Lehmann's bounds on four ¹A₁′ levels of He₂H₃⁵⁺ (trigonal bipyramid, R = 1 bohr)

Two electrons move in the continuum around fixed nuclei: He(1) and He(2) are the poles of a trigonal bipyramid with every edge R, and H(1), H(2) and H(3) go round its equator, where R = 1. In atomic units Ĥ = h₁ + h₂ + 1/r₁₂, with h = −∇²/2 − 2/r_He(1) − 2/r_He(2) − 1/r_H(1) − 1/r_H(2) − 1/r_H(3). Energies omit the nuclear repulsion, 3·1/1 + 6·2/1 + 4/1.633 ≈ 17.449. The point group is D3h, with He(1) at (0, 0, 0.82) and H(1) at (0.58, 0, 0) and the others placed by symmetry. In the sector ¹A₁′ (totally symmetric), the levels are E₀ ≤ E₁ ≤ …, with each multiplet counted once. Enclose the lowest few together.

Energy bounds are rounded outwards (lower ones and ρ down, upper ones up), and certified gaps are rounded up. Heights above E₀ and their percentages come from the printed bounds.

The states of h below −1.21 are counted by the eigenvalues above 1 of its Birman–Schwinger kernel. Expanding that in 1925 Sturmians, with a bound on the rest, shows that eigenvalue number 30 is at most 0.956, so there are only 29: 6×a₁′ + 4×a₂″ + 6×e′ + 3×e″ + a₂′. Gaussian orbitals |i⟩ approximate those, and 2×a₁′ + 2×a₂″ + e″ + e′ more allow for correlation. Bounds on their residuals prove h ≥ Σ eᵢ|i⟩⟨i| − 1.21(1 − P), where P projects on all 37. These are the main ones used below, with their radius about the centre of charge, their mean inverse distance from each kind of centre (which shows where they sit) and their e:

orbital | √⟨r²⟩ | ⟨1/r_He(1)⟩ | ⟨1/r_H(1)⟩ | e
1a₁′ | 0.806 | 1.31 | 1.33 | −7.133
1a₂″ | 1.04 | 1.56 | 0.98 | −5.601
2a₁′ | 1.33 | 1.15 | 0.95 | −3.532
3a₁′ | 1.8 | 0.70 | 0.69 | −2.998
4a₁′ | 2.9 | 0.50 | 0.47 | −1.790
5a₁′ | 3.2 | 0.42 | 0.41 | −1.638
6a₁′ | 2.9 | 0.39 | 0.41 | −1.460

Without repulsion a configuration has its bare energy, the sum of its e. A state with an electron outside P is only known to lie above −7.133 − 1.21 = −8.343, a ceiling on every bound from these orbitals. Bazley's projection restores part of the repulsion: by Cauchy–Schwarz, 1/r₁₂ is at least the operator that is (Q r₁₂ Q)⁻¹ on a set Q of configurations and 0 elsewhere, so that replacement lowers every level.

Alone in Q, a configuration is lifted by 1/⟨r₁₂⟩, which is less than its true ⟨1/r₁₂⟩, while the others stay at their bare energies. The lowest few are:

sector | configuration | bare | ⟨r₁₂⟩ | bare + 1/⟨r₁₂⟩ | ⟨1/r₁₂⟩
¹A₁′ | (1a₁′)² | −7.133 − 7.133 = −14.266 | 1.044 | −13.31 | 1.24
¹A₁′ | (1a₂″)² | −5.601 − 5.601 = −11.202 | 1.309 | −10.44 | 1.12
¹A₁′ | 1a₁′ 2a₁′ | −7.133 − 3.532 = −10.665 | 1.381 | −9.94 | 1.05
¹A₁′ | 1a₁′ 3a₁′ | −7.133 − 2.998 = −10.131 | 1.814 | −9.58 | 0.731
¹A₁′ | 1a₁′ 4a₁′ | −7.133 − 1.790 = −8.923 | 2.807 | −8.57 | 0.490
¹A₁′ | 1a₁′ 5a₁′ | −7.133 − 1.638 = −8.771 | 3.149 | −8.45 | 0.417
¹A₁′ | 1a₁′ 6a₁′ | −7.133 − 1.460 = −8.593 | 2.826 | −8.24 | 0.405

That projection supplies a ρ ≤ Eₙ. Take the lowest n Ritz functions ψ of K correlated Gaussians, with upper bounds λ and residuals r = (Ĥ − λ)ψ. If their matrix of (Ĥ − x)(Ĥ − ρ) has k negative eigenvalues, then at least k levels lie between x and ρ, so Eₙ₋ₖ > x. That is Lehmann's bound. Even with half its kinetic energy, h is certified to stay above −9.1. So with T the electrons' kinetic energy and any s > 0, Ĥ + c ≥ (T + s)/2 for c = 18.2 + s/2. Dividing the product by Ĥ + c gives a weighted bound, in which (ρ + c)μ takes the place of ‖r‖² when x is near λ, for a certified μ ≥ 2⟨r|(T + s)⁻¹|r⟩. For comparison, "one by one" estimates the gap from applying that to single functions from the top down, each taking as its ρ the better of the result for the level above and Bazley's bound on it.

¹A₁′ has 8·9/2 (a₁′⊗a₁′) + 6·7/2 (a₂″⊗a₂″) + 7·8/2 (e′⊗e′) + 4·5/2 (e″⊗e″) + 1·2/2 (a₂′⊗a₂′) = 96 configurations. With Q made from the lowest orbitals:

orbitals | size of Q | E₀ ≥ | E₁ ≥ | E₂ ≥ | E₃ ≥ | E₄ ≥
1 | 1 | −13.309 | −11.202 | −10.665 | −10.131 | −8.923
2 | 2 | −13.274 | −10.665 | −10.387 | −10.131 | −8.923
4 | 3 | −13.254 | −10.665 | −10.385 | −10.131 | −8.923
5 | 5 | −13.240 | −10.381 | −10.131 | −9.800 | −8.923
8 | 9 | −13.223 | −10.377 | −9.799 | −9.543 | −8.923
13 | 16 | −13.214 | −10.360 | −9.796 | −9.534 | −8.923
18 | 32 | −13.207 | −10.354 | −9.761 | −9.513 | −8.593
29 | 59 | −13.203 | −10.348 | −9.759 | −9.511 | −8.532
32 | 79 | −13.179 | −10.333 | −9.698 | −9.479 | −8.493
37 | 96 | −13.168 | −10.305 | −9.692 | −9.468 | −8.492

Take n = 4, ρ = −8.492, s = 5 and c = 20.7. In brackets is each Ritz value's gap to its weighted lower bound, with both rounded outwards:

K | λ₀ | λ₁ | λ₂ | λ₃ | seconds
4 | −12.803 (1.943) | −9.818 (4.106) | −9.323 (4.031) | −9.088 (3.630) | 0.6
8 | −13.038 (0.410) | −10.151 (1.852) | −9.469 (2.050) | −9.312 (1.800) | 1.4
16 | −13.087 (0.159) | −10.221 (0.570) | −9.571 (0.861) | −9.391 (0.603) | 3.8
32 | −13.108 (0.035) | −10.255 (0.105) | −9.601 (0.229) | −9.418 (0.212) | 12
64 | −13.1128 (0.0053) | −10.261 (0.020) | −9.610 (0.036) | −9.425 (0.041) | 43
128 | −13.11354 (0.00065) | −10.2624 (0.0024) | −9.6122 (0.0052) | −9.4265 (0.0060) | 170

At K = 128, the certified gaps compare with the estimates from the matrix's diagonal alone:

level | ‖r‖²/(ρ − λ) | unweighted gap | μ(ρ + c)/(ρ − λ) | weighted gap | one by one
E₀ | 0.559/4.62154 ≈ 0.12 | 0.13 | 0.000243·12.208/4.62154 ≈ 0.00064 | 0.00065 | 0.00089
E₁ | 0.839/1.7704 ≈ 0.47 | 0.48 | 0.000335·12.208/1.7704 ≈ 0.0023 | 0.0024 | 0.0060
E₂ | 0.604/1.1202 ≈ 0.54 | 0.60 | 0.000466·12.208/1.1202 ≈ 0.0051 | 0.0052 | 0.029
E₃ | 0.491/0.9345 ≈ 0.53 | 0.47 | 0.000452·12.208/0.9345 ≈ 0.0059 | 0.0060 | 0.0059

level | leading configurations (uncertified) | best enclosure | height above E₀
E₀ | (1a₁′)² 98% | [−13.11419, −13.11354] | —
E₁ | (1a₂″)² 79%, 1a₁′ 2a₁′ 16% | [−10.2648, −10.2624] | [2.84874, 2.85179] (±0.054%)
E₂ | 1a₁′ 2a₁′ 70%, 1a₁′ 3a₁′ 13% | [−9.6174, −9.6122] | [3.49614, 3.50199] (±0.084%)
E₃ | 1a₁′ 3a₁′ 82%, 1a₁′ 2a₁′ 8% | [−9.4325, −9.4265] | [3.68104, 3.68769] (±0.090%)